Choosing moments to bound the energy of a seven-site cluster with 11 bonds in the attractive Hubbard model

The seven sites have one orbital each, and the 11 bonds are 1–2–3–4–5–6, 1–4, 1–5, 1–6, 2–4, 2–5 and 3–7. The Hamiltonian is H = −t Σ hᵢⱼ + U Σ nᵢ↑nᵢ↓, where hᵢⱼ = Σσ (c†ᵢσ cⱼσ + h.c.) hops along a bond. Here t = 1 and U = −2, so energies are in units of t.

E₀ is the lowest energy of this finite lattice model with six electrons. Which of 12 families of constraints raise a lower bound on it most?

Bounds are rounded outwards (lower ones down, upper ones up). Unless stated otherwise, gaps and percentages come from the printed numbers.

The one-electron levels are −3.582, −1.314, −0.203, 1 (three times) and 2.098, so six free electrons close a shell below a gap of 1.203, at a total of −10.20. With the interaction, the best determinant found gives E₀ ≤ −13.1686, and a Lanczos vector of spin 0 over 1225 determinants gives E₀ ≤ −13.4735. Their difference, 0.3049, serves as the correlation energy.

A ground state makes the matrix ⟨A†B⟩ positive semidefinite for A, B in any list of operators, and has ⟨A†(Σnᵢ − 6)⟩ = 0, so the least ⟨H⟩ under these conditions is a lower bound. The first list has 1, cᵢσ, nᵢ, nᵢ↑nᵢ↓, cᵢ↑cᵢ↓, the spins Sᵢ and their adjoints. Averaging over spin rotations and the four permutations of the sites that preserve H leaves 92 unknown moments, and the bound is −16.1964, which up to rounding is the free value plus U for three pairs. No state has the optimal moments found. They make site 3 empty, single and double with probabilities p₀ = 0.524, p₁ = 0.000 and p₂ = 0.476, for which Cauchy–Schwarz limits √(⟨h₂₃⟩² + ⟨h₃₄⟩² + ⟨h₃₇⟩²) to √(8p₁)(√p₀ + √p₂) = 0.00, yet they have √(0.771² + 0.771² + 1.596²) = 1.93.

At site 3 the equations of motion are
  [c₃↑, H] = −c₂↑ − c₄↑ − c₇↑ − 2n₃↓c₃↑,
  [n₃↓c₃↑, H] = −2n₃↓c₃↑ − (n₃↓c₂↑ − S⁻₃c₂↓ + c†₂↓c₃↑c₃↓) − (n₃↓c₄↑ − S⁻₃c₄↓ + c†₄↓c₃↑c₃↓) − (n₃↓c₇↑ − S⁻₃c₇↓ + c†₇↓c₃↑c₃↓).
They suggest some of these 12 candidates, each taken together with adjoints, spin-rotated images and i ↔ j:
- Hubbard operators: nᵢ↓cᵢ↑ on the 7 sites
- bond hops: c†ᵢσ cⱼσ′ on the 11 bonds
- bond pairs: cᵢσ cⱼσ′ on the 11 bonds
- spin-dressed electrons: Sᶻᵢcⱼ↑ + S⁻ᵢcⱼ↓ on the 11 bonds
- charge-dressed electrons: nᵢcⱼ↑ on the 11 bonds
- pair-dressed holes: c†ⱼ↓cᵢ↑cᵢ↓ on the 11 bonds
- spin-dressed Hubbard operators: Sᶻᵢ(nⱼ↓ − ½)cⱼ↑ + S⁻ᵢ(nⱼ↑ − ½)cⱼ↓ on the 11 bonds
- distant charge dressings: nᵢcₖ↑ on the 6 pairs i, k two bonds apart
- distant pair dressings: c†ₖ↓cᵢ↑cᵢ↓ on the 6 pairs i, k two bonds apart
- three-site operators: the spin-½ parts of c†cc, one factor per site, on the 16 connected triples
- three-site density matrices: ρ ⪰ 0 on the 16 connected triples
- stationarity conditions: ⟨[H, A†B]⟩ = 0, true of any eigenstate, for A and B of the form cᵢ↑ or nᵢ↓cᵢ↑

Each round tries every candidate left. The table gives the share of the remaining gap that it closes, and the best is kept. A row ends when its family is kept. We stop after five rounds. Figures for sets whose bounds aren't printed use unrounded values.

candidate | round 1 | round 2 | round 3 | round 4 | round 5
Hubbard operators | 93%
bond hops | 90% | 18% | 4% | 44% | 3%
bond pairs | 0% | 0% | 2% | 9% | 1%
spin-dressed electrons | 63% | 45% | 48% | 80%
charge-dressed electrons | 0% | 52%
pair-dressed holes | 0% | 19% | 52% | 59% | 67%
spin-dressed Hubbard operators | 18% | 21% | 24% | 43% | 26%
distant charge dressings | 0% | 8% | 28% | 28% | 35%
distant pair dressings | 0% | 13% | 21% | 31% | 34%
three-site operators | 18% | 37% | 64%
three-site density matrices | 72% | 18% | 17% | 45% | 7%
stationarity conditions | 0% | 1% | 1% | 12% | 6%

round | added | moments | largest block | seconds for the kept set | E₀ ≥ | gap/correlation energy
1 | Hubbard operators | 126 | 10 | 0.04 | −13.6708 | 65%
2 | charge-dressed electrons | 254 | 20 | 0.09 | −13.5687 | 31%
3 | three-site operators | 1097 | 50 | 2.6 | −13.5079 | 11%
4 | spin-dressed electrons | 1262 | 60 | 4.8 | −13.4805 | 2.3%
5 | pair-dressed holes | 1454 | 70 | 4.8 | −13.4758 | 0.75%

The charge-dressed electrons work together with the Hubbard operators: they raise the bound by under 0.001 in round 1, but by 0.1021 in round 2. Once the Hubbard operators are in, the gain from bond hops falls from 2.464 to 0.035. Leaving one family out of the final set multiplies its gap by 15 (Hubbard operators), 4.5 (charge-dressed electrons), 7.6 (three-site operators), 6.2 (spin-dressed electrons) and 3.0 (pair-dressed holes).

Here are some uncertified moments of the optima found, beside the symmetry-averaged trial state's. Spin correlations are left out where the energy needn't fix them yet.

moment | round 1 | round 2 | round 5 | trial state
⟨n₁⟩ | 0.575 | 0.549 | 0.530 | 0.529
⟨n₂⟩ | 0.682 | 0.661 | 0.662 | 0.662
⟨n₃⟩ | 0.924 | 0.898 | 0.857 | 0.854
⟨n₆⟩ | 1.235 | 1.275 | 1.316 | 1.318
⟨n₇⟩ | 1.327 | 1.407 | 1.443 | 1.446
⟨n₁↑n₁↓⟩ | 0.136 | 0.114 | 0.100 | 0.099
⟨n₂↑n₂↓⟩ | 0.191 | 0.163 | 0.153 | 0.153
⟨n₃↑n₃↓⟩ | 0.295 | 0.281 | 0.248 | 0.246
⟨n₆↑n₆↓⟩ | 0.491 | 0.500 | 0.501 | 0.501
⟨n₇↑n₇↓⟩ | 0.562 | 0.594 | 0.597 | 0.598
⟨h₁₂⟩ | 0.628 | 0.631 | 0.629 | 0.629
⟨h₁₅⟩ | 1.031 | 1.042 | 1.033 | 1.032
⟨h₁₆⟩ | 0.992 | 0.989 | 1.006 | 1.008
⟨h₂₃⟩ | 0.786 | 0.789 | 0.774 | 0.774
⟨h₂₄⟩ | 1.183 | 1.232 | 1.265 | 1.267
⟨h₃₇⟩ | 1.384 | 1.362 | 1.397 | 1.400
⟨S₁·S₂⟩ | – | – | −0.036 | −0.036
⟨S₁·S₅⟩ | – | – | −0.086 | −0.086
⟨S₁·S₆⟩ | – | – | −0.080 | −0.080
⟨S₂·S₃⟩ | – | – | −0.051 | −0.051
⟨S₂·S₄⟩ | – | – | −0.118 | −0.118
⟨S₃·S₇⟩ | – | – | −0.137 | −0.138

With the multipliers checked in interval arithmetic, the families kept give −13.4758 ≤ E₀ ≤ −13.4735. For other values of U, here is the bracket with the first list and Hubbard operators, and the share of it that one more family closes.

U | −8 | 1 | 2 | 4 | 8 | 16
E₀ ≤ | −27.301 | −8.892 | −7.824 | −6.336 | −4.895 | −3.886
E₀ ≥ | −28.101 | −8.970 | −8.145 | −7.199 | −6.107 | −5.059
bond hops | 17% | 32% | 42% | 40% | 32% | 23%
bond pairs | 0% | 0% | 2% | 11% | 9% | 2%
spin-dressed electrons | 18% | 74% | 78% | 75% | 69% | 68%
charge-dressed electrons | 56% | 55% | 44% | 29% | 21% | 19%
pair-dressed holes | 20% | 16% | 9% | 9% | 7% | 5%
spin-dressed Hubbard operators | 12% | 21% | 20% | 24% | 29% | 40%
distant charge dressings | 6% | 5% | 4% | 4% | 4% | 3%
distant pair dressings | 8% | 7% | 4% | 4% | 3% | 2%
three-site operators | 14% | 30% | 23% | 17% | 14% | 12%
three-site density matrices | 39% | 17% | 34% | 41% | 46% | 55%
stationarity conditions | 1% | 0.4% | 1% | 2% | 0.4% | 0.2%